Bounds on the spread of a π₁ hole in cyclooctatetraene

Cyclooctatetraene, C₈H₈, is the planar ring CH–CH–CH–CH–CH–CH–CH–CH, numbered 1 to 8 in that order. The ring atoms lie on a circle in the yz plane, with z pointing from its centre to the middle of C1–C2 and numbers increasing from +z towards +y, and outside bonds are radial. Its bonds, and their symmetric copies, are C1–C2 = 1.35, C2–C3 = 1.47 and C–H = 1.09 Å. Ĥ is the Coulomb Hamiltonian of 8 π electrons (48 more are frozen) in 8 orbitals: π₁² π₂² π₃² π₄² of Hartree–Fock (RHF) in cc-pVDZ, and the 4 virtual π combinations closest to the STO-3G space. Its rounded integrals define a finite-basis problem, not the continuum one. Energies are in eV, with totals counted from E(RHF) = −307.525 Eh. The Fock levels are π₁ −13.12, π₂ −10.91, π₃ −10.91, π₄ −7.13, π₅ 3.07, π₆ 8.85, π₇ 8.85 and π₈ 12.69. Percentages are uncertified weights of vectors in excitations i → a of the RHF determinant (only the largest are listed).

ψ is the lowest of 468 ¹Ag states (in D₂h). An electron is suddenly removed from π₁. Bound the probability F(t) that the ion is left less than t above ψ, from k Lanczos steps on the normalized hole state. Their diagonal and off-diagonal elements a_k and b_k are fixed by its first 2k energy moments (ψ comes from an untimed, verified diagonalization). Bounds are rounded outwards. Widths are taken from the printed bounds; other table entries, intermediate steps and diagnostics use unrounded values.

The π₁ spin orbital has occupation 0.9749, and its hole spreads over 588 ²B₃u states with mean a₁ = 13.610, against Koopmans' 13.12. The variance, b₁² = 2.433², is 40% π₂ π₃ → π₅, 24% π₂ π₄ → π₆ and 24% π₃ π₄ → π₇. By Cantelli, F(10) ≤ 2.433²/(2.433² + 3.610²) ≈ 0.313 and F(22) ≥ 8.390²/(2.433² + 8.390²) ≈ 0.922.

With a₂ = 21.773 and b₂ = 6.447, the orthonormal polynomials at t = 16 are p₁ = 2.390/2.433 = 0.9823 and p₂ = (−5.773×0.9823 − 2.433)/6.447 = −1.2570. So a line at 16 can hold at most 1/(1 + 0.9823² + 1.2570²) ≈ 0.283. It does so when the Lanczos matrix is extended to 3×3 with the diagonal element 16 − 6.447×0.9823/(−1.2570) ≈ 21.0, which gives the rounded weights 0.7027 at 12.3, 0.2822 at 16 and 0.0152 at 28.1. By the Chebyshev–Markov–Stieltjes inequalities, its weight below t, without and with that line, encloses the true one: F(16) is in [0.702, 0.985]. No gap is needed.

The chain goes on with (a, b) = (28.8, 7.2), (34.5, 10.7), …, and 32 steps take 7 ms. The table bounds F(t), and its last row the most that any cell of a fine partition of the energy axis can hold:
t | k = 1 | k = 2 | k = 4 | k = 8 | k = 16 | k = 32
10 | [0, 0.313] | [0, 0.116] | [0, 0.009] | [0, 0.001] | [0, 0.001] | [0, 0.001]
12 | [0, 0.696] | [0, 0.547] | [0, 0.223] | [0, 0.005] | [0, 0.001] | [0, 0.001]
13 | [0, 0.941] | [0, 0.940] | [0.201, 0.871] | [0.797, 0.826] | [0.823, 0.824] | [0.823, 0.824]
14 | [0.024, 1] | [0.233, 0.974] | [0.680, 0.886] | [0.820, 0.827] | [0.823, 0.824] | [0.823, 0.824]
15 | [0.245, 1] | [0.541, 0.981] | [0.768, 0.905] | [0.822, 0.830] | [0.823, 0.824] | [0.823, 0.824]
16 | [0.490, 1] | [0.702, 0.985] | [0.799, 0.933] | [0.822, 0.843] | [0.823, 0.826] | [0.823, 0.824]
18 | [0.764, 1] | [0.834, 0.994] | [0.839, 0.991] | [0.913, 0.982] | [0.946, 0.976] | [0.972, 0.973]
22 | [0.922, 1] | [0.922, 1] | [0.965, 0.997] | [0.974, 0.993] | [0.980, 0.988] | [0.983, 0.985]
any one line | ≤ 1 | ≤ 0.96 | ≤ 0.86 | ≤ 0.83 | ≤ 0.83 | ≤ 0.83

Diagonalization (uncertified) finds the main lines 0.82 at 12.62 (73% π₁ hole), 0.036 at 16.74 (42% π₁ π₄² → π₅²), 0.11 at 17.39 (41% π₂ π₃ → π₅) and 0.010 at 20.37 (15% π₃ π₄ → π₇). By k = 32, at least 17% of the π₁ hole is provably outside its strongest line.

For each hole, the same bounds on F at a window's two ends bound the weight in it:
hole | occupation | a₁ | b₁ | k | heaviest Ritz line | window | weight in it
π₁ | 0.975 | 13.61 | 2.43 | 32 | 0.823 at 12.62 | 11 to 15 | [0.823, 0.824]
π₃ | 0.965 | 11.57 | 2.54 | 32 | 0.917 at 10.91 | 9 to 13 | [0.917, 0.918]
π₄ | 0.941 | 8.05 | 2.34 | 32 | 0.973 at 7.68 | 6 to 10 | [0.972, 0.973]